Free energy of non-touching loops on the square lattice

Each edge of the infinite square lattice is empty (0) or carries a bond (1). A vertex has Boltzmann weight 1 with no bond or two bonds at a right angle; 3 with two bonds in line; and is otherwise forbidden. Bound κ = lim Z^(1/N), where Z sums these weights on a rectangle of N vertices, with the outgoing edges free. The free energy per vertex is −kT ln κ.

Bounds are rounded outwards (lower ones down, upper ones up). Gaps and percentages come from the printed numbers.

Let λₙ and μₙ be the growth factors of Z per row on an open strip and on a cylinder, with rows of n vertices. Building Z column by column instead uses a matrix S that is symmetric, because the weights are mirror symmetric. Rayleigh's principle for S, with half of a strip as trial vector, gives κ^(n−m) ≥ λₙ/λₘ for even m < n, and tr Sⁿ gives κⁿ ≤ μₙ for even n (Calkin–Wilf).

Each growth factor is the top eigenvalue of a transfer matrix T, in which a row stands for the n edges that lead to the next. Rows equivalent under spatial symmetry form one class. Entry (i, j) sums the weights of all rows of class j that can follow one of class i. Rows that are forbidden, or that nothing can follow, are left out.

With no vertices a row is one free edge, so λ₀ = 2.
Strip of 1, on 0, 1: T = [4 2; 2 3], so λ₁ = (7 + √17)/2 ≈ 5.5616.
Strip of 2, on 00, 01, 11: T = [10 8 2; 4 5 3; 2 6 9] has the characteristic factor x³ − 24x² + 131x − 58, so λ₂ ≈ 16.075.
Cylinder of 2, joined both ways round, on 00, 01, 11: T = [10 0 2; 0 5 0; 2 0 9] has the characteristic factor x² − 19x + 86, so μ₂ = (19 + √17)/2 ≈ 11.562.
Strip of 3, on 000, 001, 010, 011, 101, 111: T = [28 20 6 8 4 2; 10 7 4 11 3 3; 6 8 3 6 2 3; 4 11 3 12 3 9; 4 6 2 6 9 0; 2 6 3 18 0 27] maps (49, 25, 18, 26, 14, 38) to (2320, 1179, 846, 1221, 664, 1796), so 1221/26 ≤ λ₃ ≤ 664/14. Numerically, λ₃ ≈ 47.208.
Cylinder of 3, on 000, 001, 011, 111: T = [28 0 12 0; 0 11 0 3; 4 0 15 0; 0 9 0 27], so μ₃ = 31.
Strip of 4, on 0000, 0001, 0010, 0011, 0101, 0110, 0111, 1001, 1011, 1111: T = [82 56 24 20 12 10 8 10 8 2; 28 13 16 31 13 4 5 3 12 3; 12 16 13 7 7 9 12 4 5 3; 10 31 7 11 6 9 30 9 12 9; 6 13 7 6 11 3 3 3 12 0; 10 8 18 18 6 9 18 2 6 9; 4 5 12 30 3 9 36 3 9 27; 10 6 8 18 6 2 6 9 0 9; 4 12 5 12 12 3 9 0 36 0; 2 6 6 18 0 9 54 9 0 81] maps (34, 16, 10, 15, 6, 12, 17, 9, 8, 27) to (4760, 2200, 1410, 2145, 848, 1677, 2352, 1272, 1107, 3788), so 2200/16 ≤ λ₄ ≤ 2145/15. Numerically, λ₄ ≈ 139.89.
Cylinder of 4, on 0000, 0001, 0011, 0101, 0111, 1111: T = [82 0 40 12 0 2; 0 29 0 0 17 0; 10 0 29 6 0 9; 6 0 12 11 0 0; 0 17 0 0 45 0; 2 0 36 0 0 81] has the characteristic factor x⁴ − 203x³ + 12609x² − 235249x + 1089074, so μ₄ ≈ 95.604.

Each eigenvalue lies between a Rayleigh quotient and the largest ratio (Tv)ᵢ/vᵢ of a positive vector (Collatz–Wielandt), and what follows uses those enclosures unrounded, or the exact values. The table skips some odd n, takes the best m, and gives the least gap so far in ln κ over the estimated entropy, Δ ≈ 0.13 per vertex.
n | m | κ ≥ | κ ≤ | gap/Δ | time
1 | 0 | 2.7807 | – | – | <0.01 s
2 | 0 | 2.8350 | 3.4003 | 140% | <0.01 s
3 | 2 | 2.9366 | – | 113% | <0.01 s
4 | 2 | 2.9499 | 3.1270 | 45% | <0.01 s
5 | 4 | 2.9813 | – | 37% | <0.01 s
6 | 4 | 2.9880 | 3.0785 | 23% | <0.01 s
8 | 6 | 3.0104 | 3.0641 | 14% | <0.01 s
10 | 8 | 3.0265 | 3.0588 | 8.2% | 0.01 s
12 | 10 | 3.0386 | 3.0567 | 4.6% | 0.03 s
14 | 12 | 3.0469 | 3.0558 | 2.2% | 0.2 s
16 | 14 | 3.0514 | 3.0553 | 0.98% | 0.6 s

Altogether 1.1156 ≤ ln κ ≤ 1.1169. Averaging each vertex weight independently, like Pauling, gives κ ≈ 4 × 11/16 = 2.7500, whose logarithm lies 80% of Δ below the lower bound.